A renormalized lower bound for the spin-1 XXZ chain with single-ion anisotropy

Each site n ∈ ℤ has a spin Sₙ of length 1 (ħ = 1), and

H = Σₙ [SˣₙSˣₙ₊₁ + SʸₙSʸₙ₊₁ + 2 SᶻₙSᶻₙ₊₁ + 0.5 (Sᶻₙ)²].

Bound the ground-state energy per site, e, by consistent marginals that a matrix-product tensor compresses.

Bounds are rounded outwards (lower ones down, upper ones up). Gaps come from the printed numbers.

Turning every second spin by π about y makes the summand −SˣₙSˣₙ₊₁ + SʸₙSʸₙ₊₁ − 2 SᶻₙSᶻₙ₊₁ + 0.5 (Sᶻₙ)², and all below is in that frame. Take the matrix-product state with A(+) = [[7, 0], [0, 0]], A(0) = [[0, 3], [3, 0]] and A(−) = [[0, 0], [0, 2]]. On the entries 11, 12, 22 of a symmetric M, its transfer map M → ΣAMAᵀ is [[49, 0, 9], [0, 9, 0], [9, 0, 4]], with leading eigenvalue (53 + 9√29)/2 ≈ 50.73. Contracting with the fixed point [[0.839, 0], [0, 0.161]] (shown rounded) on both sides gives ⟨SˣₙSˣₙ₊₁⟩ = 0.1839, ⟨SʸₙSʸₙ₊₁⟩ = −0.1839, ⟨SᶻₙSᶻₙ₊₁⟩ = 0.8997 and ⟨(Sᶻₙ)²⟩ = 0.9341, so e ≤ −1.7001. Bond dimension χ = 48 gives e ≤ −1.7088. The best product state found has −1.5000, which puts the correlation energy at about 0.2088. Gaps to −1.7088, in brackets below, are fractions of that.

Minimizing the energy over density matrices of a window whose left and right marginals agree gives e ≥ −2.351 on 2 sites (308%), −1.779 on 3 (34%), −1.769 on 4 (29%) and −1.723 on 5 (6.8%), the last in 2 s.

Beyond four sites, keep only ω = (1⊗W⊗1)ρ(1⊗W⊗1)ᵀ, of side 9χ², where W sends the inner spins to the product of their matrices: ++ → [[49, 0], [0, 0]], +0 → [[0, 21], [0, 0]], +− → [[0, 0], [0, 0]], 0+ → [[0, 0], [21, 0]], 00 → [[9, 0], [0, 9]], 0− → [[0, 6], [0, 0]], −+ → [[0, 0], [0, 0]], −0 → [[0, 0], [6, 0]], −− → [[0, 0], [0, 4]], and so on. If R and L multiply in one more spin's matrix on the right and on the left, the next length's ω′ ⪰ 0 has tr_right ω′ = (1⊗R)ω(1⊗R)ᵀ and tr_left ω′ = (L⊗1)ω(L⊗1)ᵀ. The state is also averaged over the rotation by π about z and the rotation by π about x, which the four-site ρ must respect. The true state meets all these conditions whatever the tensor, so each entry below is a lower bound on e. A column ends when it stalls, closes the gap or grows costly.

sites | side of ρ | the tensor above | a χ = 3 tensor with energy −1.7067
6 | 729 | −1.722 (6.3%), 0.2 s | −1.721 (5.8%), 3 s
8 | 6561 | −1.7170 (3.9%), 0.4 s | −1.7152 (3.1%), 5 s
12 | 3¹² | −1.7165 (3.7%), 0.8 s | −1.7145 (2.7%), 8 s
16 | 3¹⁶ | −1.7165 (3.7%), 1 s | −1.7145 (2.7%), 15 s

Compression leaves a gap of 0.0057 at best in this table, 2.5 times smaller than the 0.0142 of five full sites. A random χ = 2 tensor gives −1.728 (9.2%) on 12 sites. Altogether −1.7145 ≤ e ≤ −1.7088. The lower bound comes from the table's entry for 16 sites and χ = 3, and the upper from the state with χ = 48, by separate certificates that are not printed.

uncertified mean, in the turned frame | optimum on 16 sites, χ = 3 | a trial state of large χ
SˣₙSˣₙ₊₁ | 0.2363 | 0.2189
SʸₙSʸₙ₊₁ | −0.2363 | −0.2189
SᶻₙSᶻₙ₊₁ | 0.8457 | 0.8632
(Sᶻₙ)² | 0.8989 | 0.9109